Bounds on the pair-binding energy of an open sawtooth chain of 4 triangles in the attractive Hubbard model

The nine sites have one orbital each, and the 12 bonds are 1–2–3–4–5, 1–6, 2–6, 2–7, 3–7, 3–8, 4–8, 4–9 and 5–9. The Hamiltonian is H = −t Σ hᵢⱼ + U Σ nᵢ↑nᵢ↓, where hᵢⱼ = Σσ (c†ᵢσ cⱼσ + h.c.) hops along a bond. Here t = −1 and U = −4, so energies are in units of |t|.

E(N) is the lowest energy of this finite lattice model with N electrons and any spin. We bound Δ = E(6) + E(4) − 2E(5).

Bounds are rounded outwards (lower ones down, upper ones up). Differences and percentages come from the printed numbers.

The one-electron levels are −1.821, −1.481, −1.286, −1 (twice), 0.311, 1.159, 2.170 and 2.947, so five free electrons leave an open shell, with one in the orbital at −1.286. Site by site, the frontier orbital is (0.12, −0.27, −0.44, −0.27, 0.12, 0.12, 0.55, 0.55, 0.12) at −1.286.

energy | N = 4 | N = 5 | N = 6 | second difference
free electrons | −6.604 | −7.890 | −9.176 | 0.000
least interaction energy | −8 | −8 | −12 | −4
best determinant found (upper bounds) | −10.985 | −12.737 | −15.944 | −1.455
Lanczos vector (upper bounds) | −11.445 | −13.220 | −16.777 | −1.782

The Lanczos vectors have spins 0, 1/2 and 0. To prove Δ < 0, a lower bound on E(5) must exceed the mean of its neighbours' upper bounds, −14.111. For each N we minimize ⟨H⟩ over moments for which ⟨A†B⟩ is a positive semidefinite matrix and ⟨A†(Σnᵢ − N)⟩ = 0, averaging over the eight permutations of the sites that preserve H, and verify the dual solution in interval arithmetic. For N = 5 every multiplet has a member with total Sᶻ = ½, so that is fixed too. Rung 0 draws A and B from 1, cᵢσ, nᵢ, nᵢ↑nᵢ↓, cᵢ↑cᵢ↓ and the spins Sᵢ, and each later rung adds a family, all together with adjoints, spin-rotated images and i ↔ j.

rung | added | most moments | seconds | E(4) ≥ | E(5) ≥ | E(6) ≥ | Δ ≥ | Δ ≤
0 | – | 169 | 0.2 | −14.605 | −15.890 | −21.176 | −9.341 | 3.558
1 | nᵢ↓cᵢ↑ on the 9 sites | 239 | 0.2 | −12.036 | −14.168 | −17.529 | −3.125 | 0.114
2 | c†ⱼ↓cᵢ↑cᵢ↓ on the 12 bonds | 564 | 0.7 | −11.897 | −13.860 | −17.327 | −2.784 | −0.502
3 | nᵢcⱼ↑ on the 12 bonds | 1039 | 1.9 | −11.522 | −13.375 | −16.879 | −1.961 | −1.472
4 | c†c and cc on all 36 pairs (the D, Q and G conditions) | 1955 | 11 | −11.488 | −13.318 | −16.849 | −1.897 | −1.586
5 | c†ₖ↓cᵢ↑cᵢ↓ on the 12 pairs i, k two bonds apart | 2455 | 17 | −11.478 | −13.299 | −16.828 | −1.866 | −1.624
6 | nᵢcₖ↑ on the 12 pairs i, k two bonds apart | 2924 | 17 | −11.472 | −13.290 | −16.821 | −1.853 | −1.642
7 | Sᶻᵢcⱼ↑ + S⁻ᵢcⱼ↓ on the 12 bonds | 3824 | 32 | −11.463 | −13.261 | −16.809 | −1.832 | −1.700

Rung 2 is the first to prove Δ < 0, so no chemical potential makes N = 5 the ground state. Moving one electron between two separate copies that hold 5 each lowers their total energy by 1.700 to 1.832. Rung 3 shows that the determinants' −1.455 is too high. The last brackets on the three energies are 0.018, 0.041 and 0.032 wide, which makes that on Δ 0.132 wide, or 7.4% of the trial states' |Δ|.

Rung 6 gives these bounds when it is told less about the sector. With only the mean number fixed, it admits an equal mixture of 4 and 6 electrons, so no list of operators could prove Δ < 0.

rung 6 with | E(4) ≥ | E(5) ≥ | E(6) ≥ | Δ ≥ | Δ ≤
no condition on Sᶻ | −11.472 | −14.170 | −16.821 | −1.853 | 0.118
only ⟨Σnᵢ⟩ = N | −11.474 | −14.175 | −16.821 | −1.855 | 0.128

These are some of the last rung's uncertified moments, with the symmetry-averaged trial states' in brackets.

moment | N = 4 | N = 5 | N = 6
⟨n₁⟩ | 0.121 (0.118) | 0.149 (0.134) | 0.200 (0.174)
⟨n₂⟩ | 1.087 (1.116) | 1.273 (1.331) | 1.281 (1.307)
⟨n₃⟩ | 0.776 (0.750) | 0.990 (0.983) | 1.224 (1.252)
⟨n₇⟩ | 0.283 (0.273) | 0.434 (0.409) | 0.706 (0.719)
Σ⟨nᵢ↑nᵢ↓⟩ | 1.535 (1.532) | 1.619 (1.599) | 2.305 (2.289)

Around other electron numbers, rung 5 gives:

N | E(N) ≥ | E(N) ≤ | Δ ≥ | trial Δ | Δ ≤
2 | −5.871 | −5.870 | – | – | –
3 | −7.677 | −7.675 | −1.999 | −1.965 | −1.961
4 | −11.478 | −11.445 | 1.914 | 1.995 | 2.061
5 | −13.299 | −13.220 | −1.866 | −1.782 | −1.624
6 | −16.828 | −16.777 | 1.766 | 2.107 | 2.209
7 | −18.489 | −18.227 | −2.230 | −2.081 | −1.557
8 | −21.856 | −21.758 | 1.541 | 2.065 | 2.261
9 | −23.486 | −23.224 | – | – | –